Bounds on the spread of a π₄ hole in 4-nitroaniline

4-Nitroaniline, C₆H₆N₂O₂, has the SMILES Nc1ccc([N+](=O)[O-])cc1, whose order numbers its heavy atoms. It is held planar, with these (y, z) in Å and their images under y → −y: N1 (0, −2.80), C2 (0, −1.43), C3 (1.22, −0.71), C4 (1.22, 0.67), C5 (0, 1.36), N6 (0, 2.82), O7 (1.09, 3.40), H on N1 (−0.86, −3.32). The other hydrogens lie on the outer bisectors, with C–H = 1.09 Å. Ĥ is the Coulomb Hamiltonian of 8 of its 12 valence π electrons (64 electrons in all are frozen) in 8 orbitals: π₃² π₄² π₅² π₆² of Hartree–Fock (RHF) in 6-31G, and the 4 virtual π combinations closest to the STO-3G space. Its rounded integrals define a finite-basis problem, not the continuum one. Energies are in eV, with totals counted from E(RHF) = −488.991 Eh. The Fock levels are π₃ −13.04 (39% on N1), π₄ −11.72 (50% each on O7 and O8), π₅ −10.19 (26% each on C10 and C3), π₆ −8.77 (27% on C5), π₇ 2.76 (31% on N6), π₈ 5.64 (27% each on C4 and C9), π₉ 6.40 (30% on C2) and π₁₀ 11.72 (18% on C2). Percentages are uncertified weights of orbitals on atoms and, below, of vectors in excitations i → a of the RHF determinant (only the largest are listed).

ψ is the lowest of 900 ¹A₁ states (in C₂v). An electron is suddenly removed from π₄. Bound the probability F(t) that the ion is left less than t above ψ, from k Lanczos steps on the normalized hole state. Their diagonal and off-diagonal elements a_k and b_k are fixed by its first 2k energy moments (ψ comes from an untimed, verified diagonalization). Bounds are rounded outwards. Widths are taken from the printed bounds; other table entries, intermediate steps and diagnostics use unrounded values.

The π₄ spin orbital has occupation 0.9500, and its hole spreads over 1170 ²A₂ states with mean a₁ = 12.946, against Koopmans' 11.72. The variance, b₁² = 2.899², is 54% π₄ π₆ → π₇, 23% π₃ π₄ → π₇ and 5.8% π₄ π₅ → π₈. By Cantelli, F(9) ≤ 2.899²/(2.899² + 3.946²) ≈ 0.351 and F(21) ≥ 8.054²/(2.899² + 8.054²) ≈ 0.885.

With a₂ = 16.787 and b₂ = 5.909, the orthonormal polynomials at t = 15 are p₁ = 2.054/2.899 = 0.7085 and p₂ = (−1.787×0.7085 − 2.899)/5.909 = −0.7049. So a line at 15 can hold at most 1/(1 + 0.7085² + 0.7049²) ≈ 0.501. It does so when the Lanczos matrix is extended to 3×3 with the diagonal element 15 − 5.909×0.7085/(−0.7049) ≈ 20.9, which gives the rounded weights 0.4805 at 10.3, 0.5003 at 15 and 0.0192 at 25.4. By the Chebyshev–Markov–Stieltjes inequalities, its weight below t, without and with that line, encloses the true one: F(15) is in [0.480, 0.981]. No gap is needed.

The chain goes on with (a, b) = (25.6, 8.2), (35.6, 14.5), …, and 32 steps take 21 ms. The table bounds F(t), and its last row the most that any cell of a fine partition of the energy axis can hold:
t | k = 1 | k = 2 | k = 4 | k = 8 | k = 16 | k = 32
9 | [0, 0.351] | [0, 0.220] | [0, 0.080] | [0, 0.005] | [0, 0.001] | [0, 0.001]
11 | [0, 0.690] | [0, 0.677] | [0.025, 0.622] | [0.344, 0.493] | [0.441, 0.457] | [0.453, 0.454]
12 | [0, 0.904] | [0.008, 0.872] | [0.248, 0.689] | [0.425, 0.529] | [0.449, 0.464] | [0.453, 0.454]
13 | [0, 1] | [0.133, 0.933] | [0.381, 0.761] | [0.443, 0.637] | [0.451, 0.518] | [0.453, 0.454]
14 | [0.116, 1] | [0.324, 0.962] | [0.451, 0.864] | [0.464, 0.836] | [0.568, 0.791] | [0.764, 0.765]
15 | [0.334, 1] | [0.480, 0.981] | [0.508, 0.966] | [0.598, 0.912] | [0.733, 0.813] | [0.764, 0.765]
17 | [0.661, 1] | [0.681, 0.999] | [0.762, 0.994] | [0.804, 0.989] | [0.843, 0.985] | [0.923, 0.948]
21 | [0.885, 1] | [0.908, 1] | [0.954, 0.998] | [0.974, 0.994] | [0.980, 0.991] | [0.984, 0.988]
any one line | ≤ 1 | ≤ 0.88 | ≤ 0.61 | ≤ 0.48 | ≤ 0.46 | ≤ 0.45

Diagonalization (uncertified) finds the main lines 0.44 at 10.34 (47% π₄ hole), 0.31 at 13.63 (29% π₄ π₆ → π₇), 0.16 at 16.24 (23% π₃ π₄ → π₇) and 0.041 at 17.30 (23% π₄ π₆ → π₇). At k = 8, the moments prove that no state of the ion holds half of the π₄ hole, so the orbital picture fails for it.

For each hole, the same bounds on F at a window's two ends bound the weight in it:
hole | occupation | a₁ | b₁ | k | heaviest Ritz line | window | weight in it
π₃ | 0.989 | 13.10 | 2.84 | 32 | 0.800 at 11.89 | 10 to 14 | [0.800, 0.801]
π₄ | 0.950 | 12.95 | 2.90 | 32 | 0.445 at 10.34 | 8 to 12 | [0.453, 0.454]
π₅ | 0.970 | 10.58 | 2.43 | 32 | 0.908 at 9.97 | 8 to 12 | [0.936, 0.937]
π₆ | 0.974 | 9.08 | 3.02 | 32 | 0.940 at 8.34 | 6 to 10 | [0.939, 0.940]